Two-dimensional OH⁸⁺ at a bond length of 1, odd in x: finding a lower bound with a short, complete proof

An electron moves in the xz plane around two fixed nuclei on the z axis: A, of charge 8, at z = −0.5, and B, of charge 1, at z = 0.5. Its distances are a from A and b from B. E is the lowest level that is odd in x. In atomic units, without the constant Coulomb energy between A and B,
  H = −∇²/2 + V, with V = −8/a − 1/b.
A large variational calculation gives E ≈ −15.2028 (computed), and the continuum for this symmetry starts at 0. The task is to prove a lower bound without a basis set.

Use the elliptic coordinates λ = a + b and μ = a − b, and let p = λ² − μ², so that λ ≥ 1, −1 ≤ μ ≤ 1 and V = 14μ/p − 18λ/p. The lowest state is unique and has no nodes beyond those that its symmetry forces, so it is χ times a function of λ and μ, where χ = x. As ∇²χ = 0, ∇²(χf) = χΔf, where Δf = ∇²f + 2∇χ·∇f/χ. Then
  |∇λ|² = 4(λ² − 1)/p, |∇μ|² = 4(1 − μ²)/p, ∇λ·∇μ = 0, Δλ = 12λ/p, Δμ = −12μ/p.

The local energy of φ = χ exp(−S) is
  W = Hφ/φ = V + ΔS/2 − |∇S|²/2.
For any state ψ of this form, integration by parts gives ⟨ψ|H − W|ψ⟩ = ∫|∇ψ − ψ∇φ/φ|²/2 ≥ 0, so E ≥ inf W (Barta's inequality). Here S must be finite inside the region. It may have cusps, but no kink across a line, which would add a delta function to W. To be checked by hand, the proof must be short, so allow at most 25 terms in the numerator of W minus a constant, as one fraction in λ and μ. Limits are for ε → 0⁺. Proved bounds are rounded outwards.

A beam search adds simple terms to S one at a time, within that limit, with constants sized from the variational calculation. At each step it keeps up to three forms of S, judged by their gap to the computed E and the length of the numerator, and in all it tries about 90. The steps below retrace the winning form, and show in hindsight that all but the last fall short of the final bound. Each new term is compared with others that are picked afterwards, from those that do clearly worse, or from the best few of those that are too long for the search.

Start with S = αλ + βμ, for which
  W = −2α²(λ² − 1)/p − 2β²(1 − μ²)/p + 6(α − 3)λ/p + 2(7 − 3β)μ/p.
A search over simple configurations finds a few that bound inf W from above.
  At λ = 1, μ = ε − 1 (at A), εW tends to C₁ = 3α + 3β − 16, which must not be negative.
  At λ = 1.5, μ = 1 (on the axis, 0.25 from B), W is W₁ = −2α² + 36α/5 − 24β/5 − 52/5.
So inf W ≤ W₁ + 8C₁/5 = −2α² + 12α − 36 = −18 − 2(α − 3)². Whatever the coefficients, that is at most −18.

Some candidates for a term γf, with all the coefficients optimized (computed):
  f | terms in the numerator | best γ | inf W
  λ/(3 + λ) | 17 | no gain (meaning under about 1% of what is left to gain)
  1/(1.5 + μ) | 17 | −0.20 | −16.17
  μ⁶ | 11 | −0.066 | −15.86
  1/(2 − μ) | 17 | −0.74 | −15.24
The winning form has f = 1/(2 − μ), for which Δf = (8(1 − μ²)/(2 − μ)³ − 12μ/(2 − μ)²)/p, so that S = αλ + βμ + γ/(2 − μ) and
  W = −2α²(λ² − 1)/p + 6(α − 3)λ/p + 2(7 − 3β)μ/p − 6γμ/(p(2 − μ)²) + 4γ(1 − μ²)/(p(2 − μ)³) − 2(1 − μ²)(β + γ/(2 − μ)²)²/p.
A search over simple configurations finds a few that bound inf W from above.
  At λ = 1.25, μ = −2/3 (0.29 from A), W is W₁ = −162α²/161 − 160β²/161 − 45βγ/161 − 405γ²/20608 + 1080α/161 + 576β/161 + 783γ/1288 − 4584/161.
  At λ = 1.5, μ = −1 (on the axis, 0.25 from A), W is W₂ = −2α² + 36α/5 + 24β/5 + 8γ/15 − 164/5.
  At λ = 1.5, μ = 1 (on the axis, 0.25 from B), W is W₃ = −2α² + 36α/5 − 24β/5 − 24γ/5 − 52/5.
So inf W ≤ 175329W₁/238100 + 6039W₂/23810 + W₃/100 = −15098α²/11905 − 8712β²/11905 − 9801βγ/47620 − 88209γ²/6095360 + 2035089α/297625 + 1132134β/297625 + 5094603γ/9524000 − 8746913/297625, which is concave. Whatever the coefficients, that is at most −15.229.

Some candidates for a term δf, with all the coefficients optimized (computed):
  f | terms in the numerator | best δ | inf W
  1/λ | 37 | 0.024 | −15.213
  ln(1.5 + μ) | 23 | −0.00048 | −15.238
  ln(1 + λ) | 24 | −0.14 | −15.205
  λμ | 20 | no gain
  μ⁵ | 25 | no gain
  μ² | 19 | 0.0010 | −15.238
The winning form has f = ln(1 + λ), for which Δf = (12λ/(1 + λ) − 4(λ² − 1)/(1 + λ)²)/p, so that S = αλ + βμ + γ/(2 − μ) + δ ln(1 + λ).
The optimum has α ≈ 2.76, β ≈ 2.73, γ ≈ −0.733 and δ ≈ −0.138. To leave room to round the coefficients, aim for E ≥ −15.2058. No short proof of that is found, nor of E ≥ −15.206, so settle for E ≥ −15.208.

Round the coefficients to fractions one at a time, optimizing the rest again. Repeat with larger denominators, and keep the shortest proof found. With S = 2.7575λ + 2.7275μ − 0.735/(2 − μ) − 0.1375 ln(1 + λ),
  p(V + 15.208) = 15.208λ² − 18λ + 14μ − 15.208μ²
  pΔS/2 = 16.545λ − 0.825λ/(1 + λ) + 0.275(λ² − 1)/(1 + λ)² − 16.365μ + 4.41μ/(2 − μ)² − 2.94(1 − μ²)/(2 − μ)³
  p|∇S|²/2 = 2(2.7575 − 0.1375/(1 + λ))²(λ² − 1) + 2(1 − μ²)(2.7275 − 0.735/(2 − μ)²)²
The variables separate, as p(W + 15.208) = F + G with
  F = −1.455λ + 15.208λ² − 0.825λ/(1 + λ) + 0.275(λ² − 1)/(1 + λ)² − 2(2.7575 − 0.1375/(1 + λ))²(λ² − 1)
  G = −2.365μ − 15.208μ² + 4.41μ/(2 − μ)² − 2.94(1 − μ²)/(2 − μ)³ − 2(1 − μ²)(2.7275 − 0.735/(2 − μ)²)²
Numerically, F is lowest near λ = 1.37, at 13.3363, and G near μ = −0.79, at −13.3337. As p > 0, it is enough to prove F ≥ 13.335 and G ≥ −13.335.
Clearing the denominators of F,
  N = 80000(1 + λ)(F − 13.335) = 9504 − 13616λ + 4961λ² + 31λ³
Put λ = 1 + w, with w ≥ 0. Then
  N = 880 − 3601w + 5054w² + 31w³
Rounding each coefficient down gives N ≥ Q, where
  Q = 880 − 3700w + 5000w² + 31w³
    Its terms come closest to cancelling near w = 0.42, so try simple squares, including some that are small there, and choose among them by linear programming:
    = 90(3 − 7w)² + 70 + 80w + 590w² + 31w³
Clearing the denominators of G,
  M = 80000(2 − μ)⁴(13.335 + G) = 33500 + 4560μ − 109776μ² − 25832μ³ + 115995μ⁴ + 21672μ⁵ − 26359μ⁶
Put μ = 1 − 2v, with 0 ≤ v ≤ 1. Then
  M = 13760 − 243396v + 1320132v² − 1021504v³ − 2736480v⁴ + 4367424v⁵ − 1686976v⁶
    Its terms come closest to cancelling near v = 0.91, so try simple squares, including some that are small there, and choose among them by linear programming:
    = 8000(1 − 9v + 8v²)²(1 − v²) + 20(1 − v²)(11 + v)(5 − 46v + 48v²)² + 5600v³(2 − 3v²)² + 4(1 − v)³(150 + 1350v + 583127v³ + 3891v⁴)/3 + 60 + 104v + 512v² + 880v³/3 + 16568v⁶/3 + 868v⁷
In the final forms, every term is a product of squares and of factors that are nonnegative in the allowed ranges, so W ≥ −15.208 everywhere, and E ≥ −15.208.